A Delsarte–Yudin test of the axes through an eigenspace embedding of the Clebsch graph as a ground state of 1/r⁴ on ℝP⁹

N = 16 undirected axes in ℝ¹⁰ act as classical particles. Two at an angle θ have the distance r = sin θ. The energy E sums 1/r⁴ over all 120 pairs, and E₀ is its minimum. The candidate is the axes through the vertices of the Clebsch graph, which is distance-regular with intersection array {5, 4; 1, 2}, projected on the eigenspace 1 of its adjacency matrix and normalized.

Bounds are rounded outwards (lower ones down, upper ones up).

A vertex has 5, 10 others at graph distances 1, 2. The eigenvalue equation for the inner products t_i at distance i reads 5t₁ = 1, 1 + 4t₂ = t₁, so they are 1/5, −1/5. Their squares sum to 8/5 over all vertices, which confirms the dimension 16/(8/5) = 10. For axes these inner products are squared.

With t = cos²θ, a pair has f(t) = 1/(1 − t)². The zonal polynomials of ℝP⁹ are P₁ = (10t − 1)/9, P₂ = (56t² − 24t + 1)/33, P₃ = (1344t³ − 1120t² + 210t − 5)/429, … Decimals are calculated from unrounded values, and then rounded.
t | partners n | f | P₁ | P₂ | P₃
1/25 | 15 | 625/576 | −1/15 | 27/6875 | 8823/2234375
So E/N = ½ Σ n f = 3125/384. The candidate's structure factors S_k = 1 + Σ n P_k are S₁ = 0, S₂ = 1456/1375, S₃ = 473344/446875, so it's a 1-design. Any configuration's S_k are sums of squares, and for h = Σ c_k P_k,
2E/N = 16c₀ − h(1) + Σ n (f − h) + Σ_(k≥1) c_k S_k.
A bound needs h ≤ f and c₁, c₂, … ≥ 0.

Equality needs h to touch f at the candidate's value of t, tangentially. That takes degree 1, which the design's strength covers. At t = 1/25, f = 625/576 and f′ = 15625/6912, so the tangent is h = 625/512 + (3125/1536) P₁. The slack f − h = (625/6912)(t − 1/25)²(37 − 25t)/(1 − t)² is nonnegative on [0, 1).

Hence E₀/N ≥ (16c₀ − h(1))/2 = (16 × 625/512 − 625/192)/2. Both slack sums vanish exactly on the candidate, so it is a ground state, and 8.13802 ≤ E₀/N ≤ 8.13803. Newton's products have no negative coefficient on P₁, P₂, …, so the proof works for every f with nonnegative derivatives: the candidate is universally optimal in Cohn and Kumar's sense.